Weighted clusters for a Kitaev–Heisenberg–Γ-type model on a three-coordinated hexagonal net, K = (1, 1, 1), J = 0.3, Γ = 0.2

Spins 1/2 with Pauli matrices σ = (X, Y, Z) sit on an infinite three-coordinated hexagonal net. Its 3D cell has twelve sites (A1 to A12), and A10(0,0,−1) is A10 shifted by (0,0,−1) cells. Each cell's 18 bonds form three symmetry classes:
class 1, K₁ = 1: x-bonds A1–A2, A4–A10(0,0,−1), A5–A8; y-bonds A3–A6, A7–A12, A9–A11 (making dimers)
class 2, K₂ = 1: z-bonds A1–A6(0,0,1), A2–A3, A4–A7, A5–A11(0,−1,0), A8–A9(0,−1,1), A10–A12 (making dimers)
class 3, K₃ = 1: x-bonds A3–A9, A6–A12(−1,0,−1), A7–A11(1,0,0); y-bonds A1–A5, A2–A4, A8–A10 (making dimers)
H = Σ K σᵞᵢσᵞⱼ + J Σ σᵢ·σⱼ + Γ Σ (σᵅᵢσᵝⱼ + σᵝᵢσᵅⱼ) counts each bond once, with J = 0.3 and Γ = 0.2. Here γ is the bond's own axis, and α and β are the other two. Bound the ground-state energy per site, e.

Bounds are rounded outwards (lower ones down, upper ones up), and a tiny safety margin can shift even round values. Gaps and percentages come from the printed numbers.

Let k₁, k₂, k₃ be the means of ⟨σᵞσᵞ⟩ over each class, c₁, c₂, c₃ those of ⟨σ·σ⟩ over each class and g₁, g₂, g₃ those of ⟨σᵅσᵝ + σᵝσᵅ⟩ over each class. Then e = 0.5 k₁ + 0.5 k₂ + 0.5 k₃ + 0.15 c₁ + 0.15 c₂ + 0.15 c₃ + 0.1 g₁ + 0.1 g₂ + 0.1 g₃. A symmetry that permutes the bonds' axes permutes X, Y and Z with them, by a rotation that includes time reversal if the permutation is odd. One bond is diagonal in Bell states, with levels −1.9, −0.7, 0.9, 1.7. Term by term, e ≥ −(3/2) × 1.9 = −2.8500.

Any state bounds e from above. These repeat a unit along the given cell vectors, perhaps with commuting or disjoint gates on top, so that interval arithmetic can evaluate them on the infinite lattice.
optimized unit | repeated by | e ≤
twelve unentangled spins | (1,0,0) (0,1,0) (0,0,1) | −1.15 + 10⁻⁶
twelve spins with 18 commuting gates exp(−iθSᶻSᶻ), one a bond, in local axes | (1,0,0) (0,1,0) (0,0,1) | −1.4164
one 16-site and one 8-site cluster | (1,1,−1) (1,0,0) (0,1,1) | −1.3661
one 12-site cluster joined by three 4-site gates | (1,0,0) (0,1,0) (0,0,1) | −1.4446

For Anderson's cluster bound, spread one cell's total couplings, 6 for k₁, 6 for k₂, 6 for k₃, 1.8 for c₁, 1.8 for c₂, 1.8 for c₃, 1.2 for g₁, 1.2 for g₂ and 1.2 for g₃, over the matching terms in a cluster, to make an operator W. Averaged over its symmetry copies, ⟨W⟩ = 12e in the ground state, so e ≥ λ/12 for its lowest eigenvalue λ. The weights can be tuned, and other terms added with weights that cancel over equivalent places, since neither changes that average. These are four of 28 clusters tried with tuned weights, each the best trade-off of bound and simplicity in its size range, except III, picked as a weaker contrast:
I, a class-1 bond with its four neighbours: A1, A2, A4, A5, A3, A6(0,0,1)
II, A1 with its three neighbours and four further sites: A1, A2, A5, A6(0,0,1), A8, A4, A3, A3(0,0,1)
III, a class-3 bond with its four neighbours and two further sites: A3, A9, A6, A11, A2, A8(0,1,−1), A1, A5(0,1,−1)
IV, a class-1 bond with its four neighbours and four further sites: A1, A2, A4, A5, A3, A6(0,0,1), A8, A10(0,0,−1), A7, A11(0,−1,0)

The table has certified lower bounds on e, with the number of free weights in brackets. The gap is from a row's best bound to the best trial state's energy, relative to that energy's magnitude, 1.4446.
cluster | sites | bonds by class | equal weights | tuned weights | added pair terms | gap | seconds
I | 6 | 1+2+2 | −1.6222 | none free | −1.6184 (6) | 12% | 0.1
II | 8 | 3+2+2 | −1.7203 | −1.5929 (12) | −1.5636 (119) | 8.2% | 22
III | 8 | 4+2+1 | −1.6879 | −1.5991 (3) | −1.5626 (29) | 8.2% | 2
IV | 10 | 3+4+2 | −1.5940 | −1.5640 (6) | not run | 8.3% | 2
On III, tuned weights close 36% of the gap from −1.6879 and added pair terms 15%.

Number the sites of IV from 1 to 10. Each row's terms share its weight evenly.
for | terms | equal weight | mean in a ground state of that W | tuned weight
k₁ | 1–2 | 2 | −0.380 | 4.2
k₁ | 3–8, 4–7 | 4 | −0.629 | 1.8
k₂ | 1–6, 2–5 | 3 | −0.679 | 4.3
k₂ | 3–9, 4–10 | 3 | −0.524 | 1.7
k₃ | 1–4, 2–3 | 6 | −0.532 | 6
c₁ | 1–2 | 0.6 | −1.093 | 1.2
c₁ | 3–8, 4–7 | 1.2 | −1.857 | 0.6
c₂ | 1–6, 2–5 | 0.9 | −1.806 | 1.2
c₂ | 3–9, 4–10 | 0.9 | −1.339 | 0.6
c₃ | 1–4, 2–3 | 1.8 | −1.540 | 1.8
g₁ | 1–2 | 0.4 | −0.189 | 1.1
g₁ | 3–8, 4–7 | 0.8 | −0.137 | 0.1
g₂ | 1–6, 2–5 | 0.6 | −0.111 | 1.1
g₂ | 3–9, 4–10 | 0.6 | −0.164 | 0.1
g₃ | 1–4, 2–3 | 1.2 | −0.175 | 1.2
Equal weights let k₁ be −0.629 on 3–8 but −0.380 on the equivalent 1–2. Tuning gives these two terms the weights 0.90 and 4.2, and both means become −0.525 in a mixture of the tuned W's lowest states. With these rounded weights, interval Cholesky factorization proves W ≥ −18.7727, so e ≥ −1.5644. The table's −1.5640 comes from a separate certificate, with the weights tuned to seven decimals.

The best lower bound is the table's entry for III with added pair terms, whose certificate isn't printed. So −1.5626 ≤ e ≤ −1.4446, which is 0.2946 to 0.4126 below the unentangled state's −1.15. Diagonalizing 12 sites with periods (1,0,0) (0,1,0) (0,0,1) gives an uncertified −1.4952.
uncertified mean | optimum of cluster III | best trial state | difference × coefficient in e
k₁ | −0.5526 | −0.4748 | 0.0389
k₂ | −0.5312 | −0.4813 | 0.0250
k₃ | −0.5492 | −0.4787 | 0.0353
c₁ | −1.5664 | −1.3971 | 0.0254
c₂ | −1.5016 | −1.4114 | 0.0135
c₃ | −1.6263 | −1.4114 | 0.0322
g₁ | −0.1456 | −0.3168 | −0.0171
g₂ | −0.1480 | −0.3117 | −0.0164
g₃ | −0.1249 | −0.3146 | −0.0190
The last column adds up to 0.1178, which differs from cluster III's gap of 0.1180 owing to rounding.

Retuning cluster II, without added terms, at other values of Γ gives these bounds, beside some of its uncertified means:
Γ | e ≥ | g₁ | g₂ | g₃
−0.4 | −1.6412 | 0.22 | 0.17 | 0.22
−0.2 | −1.5903 | 0.15 | 0.12 | 0.14
0 | −1.5647 | −0.0002 | 0.0002 | −0.0003
0.4 | −1.6613 | −0.33 | −0.26 | −0.27
0.6 | −1.7611 | −0.42 | −0.35 | −0.36
1 | −2.0323 | −0.54 | −0.51 | −0.51
Used as a trial state at another Γ, the original ground state has energy e + (0.5 g₁ + 0.5 g₂ + 0.5 g₃)(Γ − 0.2), which can't be below that row's bound. Since e ≤ −1.4446, Γ = 1 gives 0.5 g₁ + 0.5 g₂ + 0.5 g₃ ≥ (−2.0323 + 1.4446)/0.8 ≥ −0.735 and Γ = −0.4 gives 0.5 g₁ + 0.5 g₂ + 0.5 g₃ ≤ (−1.6412 + 1.4446)/(−0.6) ≤ 0.328.